The best order of 7 unequal screened charges in a quartic well

7 classical particles move on the x axis: 6 of kind A (charge q = 1, trap energy 0.25x⁴) and 1 of kind B (charge q = 4, trap energy x⁴). A pair at distance r adds qq′ exp(−r)/r. Find the order in the ground state, and enclose its energy E₀.

Bounds, including the cost of other orders, are rounded outwards (lower ones down, upper ones up), and the closest rival's energy down and its slack up. Percentages come from the printed bounds.

In a fixed order each pair energy is convex in x′ − x, so it lies above its tangent at trial positions, a constant force qq′ e⁻ʳ(1 + r)/r². The particles then decouple. With G the net force on one from the others, minimizing qx⁴/4 − Gx gives E ≥ E_trial − Σ [qx⁴/4 − Gx + ¾(G⁴/q)^(1/3)] for that whole order. Take AAAAABA at −1.76, −1.28, −0.83, −0.37, 0.11, 0.91, 1.73. For each later particle, a row gives the distance, the pair energy and the force on that particle.
A₁ | 0.48, 1.2891, 3.97482 | 0.93, 0.4243, 0.88044 | 1.39, 0.1792, 0.30811 | 1.87, 0.0824, 0.12649 | 2.67, 0.1037, 0.14261 | 3.49, 0.0087, 0.01124
A₂ | 0.45, 1.417, 4.56573 | 0.91, 0.4423, 0.92842 | 1.39, 0.1792, 0.30811 | 2.19, 0.2044, 0.29775 | 3.01, 0.0164, 0.02182
A₃ | 0.46, 1.3724, 4.35574 | 0.94, 0.4156, 0.85765 | 1.74, 0.4035, 0.63539 | 2.56, 0.0302, 0.04199
A₄ | 0.48, 1.2891, 3.97482 | 1.28, 0.8689, 1.54767 | 2.1, 0.0583, 0.08608
A₅ | 0.8, 2.2466, 5.05495 | 1.62, 0.1222, 0.19757
B₆ | 0.82, 2.1484, 4.7685
particle | G | qx³ | slack
A₁ | −5.44371 | −5.45178 | 3.5×10⁻⁶
A₂ | −2.14701 | −2.09715 | 0.00025
A₃ | −0.4446 | −0.57179 | 0.0041
A₄ | −0.0163 | −0.05065 | 0.0018
A₅ | 0.01455 | 0.00133 | 0.0011
B₆ | 2.90987 | 3.01428 | 0.00055
A₇ | 5.1272 | 5.17772 | 0.00014
The rows' pair energies sum to 2.0874 + 2.2593 + 2.2217 + 2.2163 + 2.3688 + 2.1484, and the trap adds 6.1184. The minimum for AAAAABA is therefore in [19.4123, 19.4203].

trial for AAAAABA | lower | upper | gap/E₀
equal spacing 0.6 from −2, matched to the equilibrium | 3 | 22 | 98%
equilibrium rounded to 0.1 | 15.6 | 19.6 | 21%
equilibrium rounded to 0.01 | 19.4123 | 19.4203 | 0.041%
equilibrium rounded to 0.001 | 19.41905 | 19.41971 | 0.0034%

The closest rival, AAAABAA, taken at −1.748, −1.263, −0.802, −0.326, 0.483, 1.263, 1.758, has the unbalanced forces 0.009, 0.007, −0.016, 0.014, −0.017, −0.003, 0.013, so it can't go below its energy less its slack, 19.562 − 0.001 = 19.561. Certifying all 4 orders (up to reflection) at their equilibria, in interval arithmetic, took under 0.01 s.
rank | order | spacings | E, at least
1 | AAAAABA | 0.48, 0.45, 0.46, 0.48, 0.80, 0.82 | 19.41970
2 | AAAABAA | 0.48, 0.46, 0.48, 0.81, 0.78, 0.50 | 19.562
3 | AAABAAA | 0.49, 0.47, 0.80, 0.80, 0.47, 0.49 | 19.683
4 | AAAAAAB | 0.47, 0.44, 0.45, 0.46, 0.47, 0.77 | 19.727
The first equilibrium's energy is at most 19.41971. So 19.41970 ≤ E₀ ≤ 19.41971, and the ground state is AAAAABA. Any inequivalent order costs at least 0.14 more, about 0.72% of E₀.